Order of two Bloch levels at L in a face-centred cubic lattice with space group Fm3̄m

A particle in the infinite continuum has H = −∇² + V, with

V = 2 C₁ + 4 C₂
C₁ = cos(2x + 2y) + cos(2x − 2y) + cyclic
C₂ = cos 3x cos y cos z + cyclic

Lengths are in units of a/2π and energies of (2πħ/a)²/2m, for a cube of side a. Reciprocal vectors G = (h, j, l) have integer entries that are all even or all odd, and |G|² = h² + j² + l².

At Bloch vector k = (1/2, 1/2, 1/2), sector A is even under (x, y, z) → (z, y, x) and (−x, −z, −y). Sector B is even under (z, y, x), and odd under (−x, −z, −y). Bound their lowest levels, E_A and E_B, and Δ = E_B − E_A. “+ cyclic” adds the two images, under x → y → z → x, of all the terms before it in its sum.

Bounds are rounded outwards (lower ones down, upper ones up), and each term in a sum's upper bound is rounded up. Percentages and bounds on Δ come from the printed numbers.

Term by term V ≥ −(2×6 + 4×3) = −24, and subdividing the cell proves V ≥ v = −6.09.

Sector A has symmetrized waves of kinetic energy 0.75, 2.75, 4.75, …, of which nine are needed.

function | kinetic energy t | mean square
f₁ = cos(x/2 + y/2 + z/2) | 0.75 | 1/2
f₂ = cos(3x/2 + 3y/2 − z/2) + cyclic | 4.75 | 3/2
f₃ = cos(5x/2 + y/2 + z/2) + cyclic | 6.75 | 3/2
f₄ = cos(5x/2 − 3y/2 + z/2) + cos(5x/2 + y/2 − 3z/2) + cyclic | 8.75 | 3
f₅ = cos(5x/2 − 3y/2 − 3z/2) + cyclic | 10.75 | 3/2
f₆ = cos(7x/2 − y/2 − z/2) + cyclic | 12.75 | 3/2
f₇ = cos(5x/2 + 5y/2 + z/2) + cyclic | 12.75 | 3/2
f₈ = cos(7x/2 + 3y/2 − z/2) + cos(7x/2 − y/2 + 3z/2) + cyclic | 14.75 | 3
f₉ = cos(7x/2 + 3y/2 + 3z/2) + cyclic | 16.75 | 3/2

C₁f₁ = (1/2) f₂ + (1/2) f₄ + (1/2) f₇
C₂f₁ = (1/8) f₃ + (1/8) f₄ + (1/8) f₅ + (1/8) f₆ + (1/8) f₈ + (1/8) f₉
Vf₁ = f₂ + 0.5 f₃ + 1.5 f₄ + 0.5 f₅ + 0.5 f₆ + f₇ + 0.5 f₈ + 0.5 f₉

So f₁ has energy θ = 0.75, and squared couplings (after normalization) w₂ = 1²×3 = 3, w₃ = 0.5²×3 = 0.75, w₄ = 1.5²×6 = 13.5, w₅ = 0.5²×3 = 0.75, w₆ = 0.5²×3 = 0.75, w₇ = 1²×3 = 3, w₈ = 0.5²×6 = 1.5 and w₉ = 0.5²×3 = 0.75. W = V − v is nonnegative with mean 6.09 in f₁, so Cauchy–Schwarz gives W ≥ |Wf₁⟩⟨Wf₁|/⟨f₁, Wf₁⟩ (Aronszajn). This rank-one term lifts the lowest level of −∇² + v from −5.34 to at least E, for any E between that and the next level, −3.34, at which Σ w/(t + v − E) ≤ 6.09²/(E + 5.34) − 6.09. At E = −3.35 the left side is 3/2.01 + 0.75/4.01 + 13.5/6.01 + 0.75/8.01 + 3.75/10.01 + 1.5/12.01 + 0.75/14.01 ≤ 1.493 + 0.188 + 2.247 + 0.094 + 0.375 + 0.125 + 0.054 = 4.576 and the right is at least 12.547, so E_A ≥ −3.35. V averages 3 in f₄, so f₁ + u f₄ has energy (0.75 + 18 u + 70.5 u²)/(1 + 6 u²), and u = −0.12 gives E_A ≤ −0.36.

Sector B starts at t = 0.75, 2.75, 4.75, …, of which nine are needed.

function | t | mean square
g₁ = sin(x/2 + y/2 + z/2) | 0.75 | 1/2
g₂ = sin(3x/2 + 3y/2 − z/2) + cyclic | 4.75 | 3/2
g₃ = sin(5x/2 + y/2 + z/2) + cyclic | 6.75 | 3/2
g₄ = sin(5x/2 − 3y/2 + z/2) + sin(5x/2 + y/2 − 3z/2) + cyclic | 8.75 | 3
g₅ = sin(5x/2 − 3y/2 − 3z/2) + cyclic | 10.75 | 3/2
g₆ = sin(7x/2 − y/2 − z/2) + cyclic | 12.75 | 3/2
g₇ = sin(5x/2 + 5y/2 + z/2) + cyclic | 12.75 | 3/2
g₈ = sin(7x/2 + 3y/2 − z/2) + sin(7x/2 − y/2 + 3z/2) + cyclic | 14.75 | 3
g₉ = sin(7x/2 + 3y/2 + 3z/2) + cyclic | 16.75 | 3/2

C₁g₁ = −(1/2) g₂ + (1/2) g₄ + (1/2) g₇
C₂g₁ = −(1/8) g₃ − (1/8) g₄ − (1/8) g₅ + (1/8) g₆ + (1/8) g₈ + (1/8) g₉
Vg₁ = −g₂ − 0.5 g₃ + 0.5 g₄ − 0.5 g₅ + 0.5 g₆ + g₇ + 0.5 g₈ + 0.5 g₉

Here θ = 0.75, and w₂ = 1²×3 = 3, w₃ = 0.5²×3 = 0.75, w₄ = 0.5²×6 = 1.5, w₅ = 0.5²×3 = 0.75, w₆ = 0.5²×3 = 0.75, w₇ = 1²×3 = 3, w₈ = 0.5²×6 = 1.5 and w₉ = 0.5²×3 = 0.75. Now W has mean 6.09, and E = −3.35 lies between −5.34 and −3.34. The sum is 3/2.01 + 0.75/4.01 + 1.5/6.01 + 0.75/8.01 + 3.75/10.01 + 1.5/12.01 + 0.75/14.01 ≤ 1.493 + 0.188 + 0.250 + 0.094 + 0.375 + 0.125 + 0.054 = 2.579, against 6.09²/1.99 − 6.09 ≥ 12.547, so E_B ≥ −3.35. V averages 1 in g₂, so g₁ + u g₂ has energy (0.75 − 6 u + 17.25 u²)/(1 + 3 u²), and u = 0.18 gives E_B ≤ 0.21.

So far −2.99 ≤ Δ ≤ 3.56, which leaves the order open. Now let P project on a sector's n functions of least kinetic energy, listed above or not. Ritz's upper bound ignores the rest. Schur's lower bound keeps the couplings to them, but lowers V to −6.09 among them. Aronszajn's lowers W = V + 6.09 ≥ 0 to WP(PWP)⁻¹PW, and also bounds the second level, which Temple's inequality needs.

sector | n | Ritz (upper) | Schur | Aronszajn | Temple | (upper − best lower)/splitting | time
A | 1 | 0.75 | −3.58 | −3.35 | no bound | 1249% | 4 ms
A | 3 | 0.34 | −3.40 | −1.76 | no bound | 640% | 4 ms
A | 7 | −0.63 | −1.08 | −1.02 | −2.70 | 119% | 6 ms
A | 16 | −0.831 | −0.921 | −0.906 | −1.516 | 23% | 6 ms
A | 39 | −0.8887 | −0.8903 | −0.8901 | −0.9144 | 0.43% | 9 ms
A | 86 | −0.8898894 | −0.8898949 | −0.8898947 | −0.8900625 | 0.0016% | 25 ms
B | 1 | 0.75 | −3.35 | −3.35 | no bound | 1249% | 5 ms
B | 3 | 0.19 | −1.57 | −1.13 | −34.08 | 402% | 7 ms
B | 7 | −0.03 | −1.14 | −0.86 | −3.25 | 253% | 5 ms
B | 16 | −0.533 | −0.571 | −0.568 | −0.785 | 11% | 5 ms
B | 39 | −0.5603 | −0.5620 | −0.5619 | −0.5793 | 0.49% | 11 ms
B | 86 | −0.5616797 | −0.5616884 | −0.5616881 | −0.5618706 | 0.0026% | 22 ms
B | 192 | −0.56168751 | −0.56168752 | −0.56168762 | −0.56168758 | 3.0×10⁻⁶% | 78 ms

Hence 0.32820188 ≤ Δ ≤ 0.32820719, and A is lower. Among all the levels at this k (uncertified), E_A is band 1 and E_B is band 2.

First-order perturbation theory gives Δ = 0, missing the splitting. Second order gives 0.75 − 3/4 − 0.75/6 − 13.5/8 − 0.75/10 − 3.75/12 − 1.5/14 − 0.75/16 ≈ −2.354 for A, which is provably too low, by about 446% of |Δ|. For B it gives 0.75 − 3/4 − 0.75/6 − 1.5/8 − 0.75/10 − 3.75/12 − 1.5/14 − 0.75/16 ≈ −0.854, which is provably too low, by about 89% of |Δ|.

Against E_B ≈ −0.562, at n = 7 the Ritz value, −0.037, is 0.525 too high and the Schur bound, −1.139, is 0.577 too low. The omitted part of the state has mean kinetic energy 14 and mean potential 2.7 (uncertified), where the bound assumes −6.09. Giving every omitted function the least of their kinetic energies, 12.75, makes the Schur bound −1.402, which multiplies its error by 1.5. Using the floor −24 instead makes the Schur bound −11.865, which multiplies its error by 20.